A particle in a polyomino of 21 squares

· A B · · ·
C D E F G H
· I J K L M
· N O P Q R
S T U · · ·

A to U are unit squares. Bound the lowest eigenvalue λ of the continuum −∇² in the lettered region, with ψ = 0 on its walls. How is the kinetic energy shared between the directions?

Bounds, including the ranges in percent, are rounded outwards (lower ones down, upper ones up). Gaps and those ranges come from the printed bounds.

Enlarging the region lowers λ, so the enclosing 6×5 box gives λ ≥ π²(1/36 + 1/25) ≥ 0.6689. Rounding it into a disc of the same area 21 also lowers it (Faber–Krahn), so λ ≥ 2.4048²π/21 ≥ 0.8651. Along a wall-to-wall chord of length ℓ, the kinetic energy is at least π²/ℓ² per unit probability. Summed over the axis-parallel chords through a point, 1/ℓ² is 1/36 + 1/25 = 61/900 in D and E; 1/25 + 1/25 = 2/25 in I, J, N and O; 1/36 + 1/9 = 5/36 in F, G and H; 1/25 + 1/9 = 34/225 in K, L, M, P, Q, R, T and U; 1/25 + 1/4 = 29/100 in A and B; 1/36 + 1 = 37/36 in C; and no less in S. So λ ≥ 61π²/900 ≥ 0.6689.

The inscribed 5×3 rectangle DEFGHIJKLMNOPQR gives λ ≤ 34π²/225 ≤ 1.492. A better trial state mixes the normalized ground states of two rectangles, each extended by zero: u₁ on DEFGHIJKLMNOPQR (5×3, level 1.492) and u₂ on ABDEIJNOTU (2×5, level 2.863). Where they overlap, (∫uᵢuⱼ, ∫∇uᵢ·∇uⱼ) is (0.412, 0.327) for u₁u₂. These are rounded to the safe side, and ψ = 5u₁ + u₂ has ∫ψ² ≥ 30.12 and ∫|∇ψ|² ≤ 43.433, so λ ≤ 1.442.

Hersch's method gives each shared edge its own number p, and adds p∫ψ² over that edge to the energy on one side and −p∫ψ² on the other, which changes nothing in total. Each square then separates into intervals with these Robin coefficients at their ends (∞ at walls), and λ is at least the lowest square's level. The table gives each interval's two coefficients and its ground state, with rounded constants and coordinates measured within the square, and adds up the exact levels, each rounded down.

square | x ends: ground state | y ends: ground state | level ≥
A | (∞, −0.41): sin(1.26x) | (−1.1, ∞): sinh(0.553(1−y)) | 1.575 − 0.307 = 1.268
B | (0.41, ∞): sin(1.80(1−x)) | (−1.58, ∞): sinh(1.40(1−y)) | 3.223 − 1.956 = 1.267
C | (∞, −2.95): sinh(2.93x) | (∞, ∞): sin(πy) | −8.605 + 9.869 = 1.264
D | (2.95, −0.51): sin(0.713x + 0.24) | (−0.02, 1.1): cos(0.876y + 0.023) | 0.507 + 0.766 = 1.273
E | (0.51, 0.34): cos(0.887x − 0.52) | (−0.35, 1.58): sin(0.690(1−y) + 0.41) | 0.787 + 0.475 = 1.262
F | (−0.34, 0.36): sinh(0.319(1−x) + 1.4) | (−0.5, ∞): sin(1.17(1−y)) | −0.102 + 1.358 = 1.256
G | (−0.36, 0.95): sin(0.455(1−x) + 0.45) | (−0.62, ∞): sin(1.03(1−y)) | 0.206 + 1.057 = 1.263
H | (−0.95, ∞): sin(0.385(1−x)) | (−0.6, ∞): sin(1.05(1−y)) | 0.148 + 1.108 = 1.256
I | (∞, −0.65): sin(0.990x) | (0.29, 0.02): cos(0.535y − 0.50) | 0.979 + 0.285 = 1.264
J | (0.65, 0.02): cos(0.745x − 0.72) | (0.4, 0.35): cos(0.840y − 0.44) | 0.554 + 0.704 = 1.258
K | (−0.02, 0.4): cos(0.574x + 0.035) | (0.51, 0.5): cos(0.965y − 0.49) | 0.329 + 0.930 = 1.259
L | (−0.4, 0.94): sin(0.373(1−x) + 0.38) | (0.62, 0.62): cos(1.06y − 0.53) | 0.138 + 1.121 = 1.259
M | (−0.94, ∞): sin(0.422(1−x)) | (0.6, 0.6): cos(1.04y − 0.52) | 0.177 + 1.089 = 1.266
N | (∞, −0.61): sin(1.04x) | (0.69, −0.29): sin(0.420y + 0.55) | 1.082 + 0.176 = 1.258
O | (0.61, 0.32): cos(0.920x − 0.59) | (1.65, −0.4): sin(0.643y + 0.37) | 0.846 + 0.412 = 1.258
P | (−0.32, 0.36): sinh(0.272(1−x) + 0.99) | (∞, −0.51): sin(1.15y) | −0.075 + 1.333 = 1.258
Q | (−0.36, 0.95): sin(0.455(1−x) + 0.45) | (∞, −0.62): sin(1.03y) | 0.206 + 1.057 = 1.263
R | (−0.95, ∞): sin(0.385(1−x)) | (∞, −0.6): sin(1.05y) | 0.148 + 1.108 = 1.256
S | (∞, −2.95): sinh(2.93x) | (∞, ∞): sin(πy) | −8.605 + 9.869 = 1.264
T | (2.95, −0.57): sin(0.620x + 0.21) | (∞, −0.69): sin(0.935y) | 0.384 + 0.874 = 1.258
U | (0.57, ∞): sin(1.87(1−x)) | (∞, −1.65): sinh(1.49y) | 3.486 − 2.223 = 1.263

Hence λ ≥ 1.256, set by F, H and R. Subdividing tightens this. Each row below uses the optimal p on its grid for the lower bound, and Rayleigh–Ritz with piecewise biquadratic functions for the upper one. Graded parts grow as 1:3:5:… from both ends.

parts per side | numbers p | functions | lower | upper | gap/upper | time
1 | 30 | 61 | 1.261 | 1.332 | 5.3% | 7 ms
2 equal | 144 | 289 | 1.288 | 1.324 | 2.7% | 20 ms
4 equal | 624 | 1249 | 1.304 | 1.321 | 1.3% | 50 ms
8 equal | 2592 | 5185 | 1.3127 | 1.3199 | 0.55% | 0.2 s
8 graded | 2592 | 5185 | 1.3155 | 1.3193 | 0.29% | 0.2 s
16 graded | 10560 | 21121 | 1.3180 | 1.3192 | 0.091% | 1.0 s

The certificate's 1.256 closes 86% of the gap between Faber–Krahn's 0.8651 and the upper bound 1.3192.

Let T be the ground state's kinetic energy along the x axis. Multiplying that term by t is the same as dividing lengths along the axis by √t, and the new level is at most 1.3192 + (t − 1)T.

t | lower | upper | hence
0.25 | 0.7961 | 0.7974 | T ≤ 0.698
0.64 | 1.1240 | 1.1259 | T ≤ 0.543
0.81 | 1.2210 | 1.2230 | T ≤ 0.517
1.21 | 1.4156 | 1.4174 | T ≥ 0.459
1.44 | 1.5176 | 1.5195 | T ≥ 0.450
4 | 2.5470 | 2.5492 | T ≥ 0.409

With 1.3180 ≤ λ ≤ 1.3192, T is 34% to 40% of λ along x (the best trial state has 36.7%).